Ground-state bootstrap of a soft mode with three components

On the whole of ℝ³, with ħ = 1, H = ½(p_x² + p_y² + p_z²) + V and
  V = −0.25(x² + y² + z²) − 0.25(x² + y² + z²)² + (x²y² + x²z² + y²z²) + 0.1(x² + y² + z²)³ + 3xyz.
Bound the ground energy E₀ on both sides.

Bounds, including derived ones, are rounded outwards (lower ones down, upper ones up). Widths and growth factors come from the printed numbers, and keep two significant digits.

Expanded, V = 0.1x⁶ + 0.3x⁴y² + 0.3x⁴z² + 0.3x²y⁴ + 0.6x²y²z² + 0.3x²z⁴ + 0.1y⁶ + 0.3y⁴z² + 0.3y²z⁴ + 0.1z⁶ − 0.25x⁴ + 0.5x²y² + 0.5x²z² − 0.25y⁴ + 0.5y²z² − 0.25z⁴ + 3xyz − 0.25x² − 0.25y² − 0.25z². The ground state is invariant under (y, z) → (−y, −z), (x, z) → (−x, −z), (y, z) → (z, y) and (x, y) → (y, x). The partial derivatives of V are
  V_x = 0.6x⁵ + 1.2x³y² + 1.2x³z² + 0.6xy⁴ + 1.2xy²z² + 0.6xz⁴ − x³ + xy² + xz² + 3yz − 0.5x
  V_y = 0.6x⁴y + 1.2x²y³ + 1.2x²yz² + 0.6y⁵ + 1.2y³z² + 0.6yz⁴ + x²y − y³ + yz² + 3xz − 0.5y
  V_z = 0.6x⁴z + 1.2x²y²z + 1.2x²z³ + 0.6y⁴z + 1.2y²z³ + 0.6z⁵ + x²z + y²z − z³ + 3xy − 0.5z
Stationarity, ⟨[H, O]⟩ = 0, gives
  O = xp_x: ⟨p_x²⟩ = 0.6⟨x⁶⟩ + 1.2⟨x⁴y²⟩ + 1.2⟨x⁴z²⟩ + 0.6⟨x²y⁴⟩ + 1.2⟨x²y²z²⟩ + 0.6⟨x²z⁴⟩ − ⟨x⁴⟩ + ⟨x²y²⟩ + ⟨x²z²⟩ + 3⟨xyz⟩ − 0.5⟨x²⟩
So E₀ = ⟨ε⟩, with ε = 0.4x⁶ + 1.2x⁴y² + 1.2x⁴z² + 1.2x²y⁴ + 2.4x²y²z² + 1.2x²z⁴ + 0.4y⁶ + 1.2y⁴z² + 1.2y²z⁴ + 0.4z⁶ − 0.75x⁴ + 1.5x²y² + 1.5x²z² − 0.75y⁴ + 1.5y²z² − 0.75z⁴ + 7.5xyz − 0.5x² − 0.5y² − 0.5z².

Every state has ⟨O†O⟩ ≥ 0, and the ground state also has ⟨O†[H, O]⟩ ≥ 0, as O cannot lower its energy. For O = ∂_x + W, with a polynomial W, these are ⟨P⟩ ≥ 0 and ⟨N⟩ ≥ 0, where
  P = xV_x + W² − W_x, N = ½V_xx − 2WV_x + 0.5|∇W|², and likewise in the other variables.

From below:
  O = ∂_x + 0.5x + 0.6yz + 0.2x³ + 0.4xy² + 0.4xz²: P₁ = 0.64x⁶ + 1.36x⁴y² + 1.36x⁴z² + 0.76x²y⁴ + 1.52x²y²z² + 0.76x²z⁴ + 0.24x³yz + 0.48xy³z + 0.48xyz³ − 0.8x⁴ + 1.4x²y² + 1.4x²z² + 0.36y²z² + 3.6xyz − 0.85x² − 0.4y² − 0.4z² − 0.5
  O = ∂_y + 0.5y + 0.6xz + 0.4x²y + 0.2y³ + 0.4yz²: P₂ = 0.76x⁴y² + 1.36x²y⁴ + 1.52x²y²z² + 0.64y⁶ + 1.36y⁴z² + 0.76y²z⁴ + 0.48x³yz + 0.24xy³z + 0.48xyz³ + 1.4x²y² + 0.36x²z² − 0.8y⁴ + 1.4y²z² + 3.6xyz − 0.4x² − 0.85y² − 0.4z² − 0.5
  O = ∂_z + 0.5z + 0.6xy + 0.4x²z + 0.4y²z + 0.2z³: P₃ = 0.76x⁴z² + 1.52x²y²z² + 1.36x²z⁴ + 0.76y⁴z² + 1.36y²z⁴ + 0.64z⁶ + 0.48x³yz + 0.48xy³z + 0.24xyz³ + 0.36x²y² + 1.4x²z² + 1.4y²z² − 0.8z⁴ + 3.6xyz − 0.4x² − 0.4y² − 0.85z² − 0.5
  ε − 0.5P₁ − 0.5P₂ − 0.5P₃ = 0.08x⁶ + 0.14x⁴y² + 0.14x⁴z² + 0.14x²y⁴ + 0.12x²y²z² + 0.14x²z⁴ + 0.08y⁶ + 0.14y⁴z² + 0.14y²z⁴ + 0.08z⁶ − 0.6x³yz − 0.6xy³z − 0.6xyz³ − 0.35x⁴ − 0.08x²y² − 0.08x²z² − 0.35y⁴ − 0.08y²z² − 0.35z⁴ + 2.1xyz + 0.325x² + 0.325y² + 0.325z² + 0.75
This is 0.6 plus a sum of squares, whose exact Gram blocks have sizes 5, 5, 5 and 3.
Hence E₀ ≥ 0.6.

From above:
  O = ∂_x + 2.9x: N₄ = −3.48x⁶ − 6.96x⁴y² − 6.96x⁴z² − 3.48x²y⁴ − 6.96x²y²z² − 3.48x²z⁴ + 7.3x⁴ − 4x²y² − 4x²z² + 0.3y⁴ + 0.6y²z² + 0.3z⁴ − 17.4xyz + 1.4x² + 0.5y² + 0.5z² + 3.955
  O = ∂_y + 2.9y: N₅ = −3.48x⁴y² − 6.96x²y⁴ − 6.96x²y²z² − 3.48y⁶ − 6.96y⁴z² − 3.48y²z⁴ + 0.3x⁴ − 4x²y² + 0.6x²z² + 7.3y⁴ − 4y²z² + 0.3z⁴ − 17.4xyz + 0.5x² + 1.4y² + 0.5z² + 3.955
  O = ∂_z + 2.9z: N₆ = −3.48x⁴z² − 6.96x²y²z² − 6.96x²z⁴ − 3.48y⁴z² − 6.96y²z⁴ − 3.48z⁶ + 0.3x⁴ + 0.6x²y² − 4x²z² + 0.3y⁴ − 4y²z² + 7.3z⁴ − 17.4xyz + 0.5x² + 0.5y² + 1.4z² + 3.955
  −ε − 0.14N₄ − 0.14N₅ − 0.14N₆ = 0.0872x⁶ + 0.2616x⁴y² + 0.2616x⁴z² + 0.2616x²y⁴ + 0.5232x²y²z² + 0.2616x²z⁴ + 0.0872y⁶ + 0.2616y⁴z² + 0.2616y²z⁴ + 0.0872z⁶ − 0.356x⁴ − 0.464x²y² − 0.464x²z² − 0.356y⁴ − 0.464y²z² − 0.356z⁴ − 0.192xyz + 0.164x² + 0.164y² + 0.164z² − 1.6611
This equals −2.2 + Σ vᵀGv, where the positive pivots of G's Gaussian elimination show that it is a sum of squares:
  v = (xyz, z², y², x², 1), G = [0.5518, 0, 0, 0, −0.096; 0, 0.082, 0.076, 0.084, −0.196; 0, 0.076, 0.072, 0.0791, −0.1845; 0, 0.084, 0.0791, 0.088, −0.2035; −0.096, −0.196, −0.1845, −0.2035, 0.5389], pivots ≈ 0.55, 0.082, 0.0016, 9.6×10⁻⁴, 0.048
  v = (xy², x³, x), G = [0.2244, 0.0977, −0.255; 0.0977, 0.0872, −0.222; −0.255, −0.222, 0.571], pivots ≈ 0.22, 0.045, 0.0055
  v = (yz², y³, x²y, y), G = [0.2616, 0.1308, −0.0143, −0.308; 0.1308, 0.0872, 0.0186, −0.214; −0.0143, 0.0186, 0.0662, −0.0561; −0.308, −0.214, −0.0561, 0.533], pivots ≈ 0.26, 0.022, 0.035, 0.0051
  v = (z³, x²z, z), G = [0.0872, 0.1308, −0.219; 0.1308, 0.2616, −0.316; −0.219, −0.316, 0.556], pivots ≈ 0.087, 0.065, 0.0036
Hence E₀ ≤ 2.2.

Give weight 1 to x, y and z and weight 3 to each momentum. Both conditions, for all O up to a total weight, and stationarity, for products of two such O, form a semidefinite program in the moments. Its least and greatest ⟨H⟩ bound E₀, and its duals are checked exactly. The width between the bounds is relative to the zero-point energy, E₀ − min V ≈ 1.97.

constraints | free moments | lower | upper | width | seconds
⟨V⟩ with position moments only | 8 | −1.0013 | none | — | 0.03
weight 3, without ⟨O†[H, O]⟩ ≥ 0 | 8 | 0.66 | none | — | 0.05
weight 3 (23 operators) | 11 | 0.66 | 1.91 | 0.63 | 0.08
weight 4 (47 operators) | 22 | 0.888 | 1.14 | 0.13 | 0.2
weight 5 (86 operators) | 38 | 0.9603 | 1.007 | 0.024 | 0.4
weight 6 (150 operators) | 59 | 0.96682 | 0.9696 | 0.0014 | 1
weight 7 (249 operators) | 92 | 0.9672300 | 0.9672371 | 3.6×10⁻⁶ | 5
weight 8 (393 operators) | 137 | 0.96723265 | 0.96723280 | 7.6×10⁻⁸ | 26

Trial states give E₀ ≤ 1.14 (Hartree product) and E₀ ≤ 0.96723303 (24 oscillator states a variable). The bootstrap's upper bound passes the first at weight 5.

With constraints left out at weight 6, each bound's distance from the opposite end of the best interval, [0.96723265, 0.96723280], grows by the factor in brackets:

restriction | lower | upper
momenta appear in no product | 0.942 (×61) | 1.70 (×310)
no product of two momenta | 0.96644 (×1.9) | 0.9721 (×2.1)
no O above weight 3 mixes three variables | 0.9651 (×5.2) | 0.987 (×8.3)
⟨O†O⟩ only without momenta | 0.69 (×670) | 1.27 (×130)
⟨O†[H, O]⟩ ≥ 0 only to weight 5, stationarity kept | 0.96630 (×2.3) | 0.9714 (×1.8)

The same constraints bound other means. The further columns are uncertified.

mean of | certified at weight 6 | a loose optimum at weight 3, without ⟨O†[H, O]⟩ ≥ 0 | Hartree product state
x² | [0.4404, 0.4424] | 0.59 | 0.38
x²y² | [0.1643, 0.1661] | 0.20 | 0.14
x⁴ | [0.5244, 0.5272] | 0.79 | 0.39
p_x² | [0.6621, 0.6645] | 0.68 | 0.67

The covariance of x² and y² is in [−0.0315, −0.0278], so they are anticorrelated. The variance of x is at least 0.44, so the dipole sum rule makes its polarizability at least 4 × 0.44² ≥ 0.774. The harmonic approximation min V + ½Σω, with min V ≈ −1.001 and ω ≈ 1.50, 1.50, 2.82, gives 1.909, which is provably too high.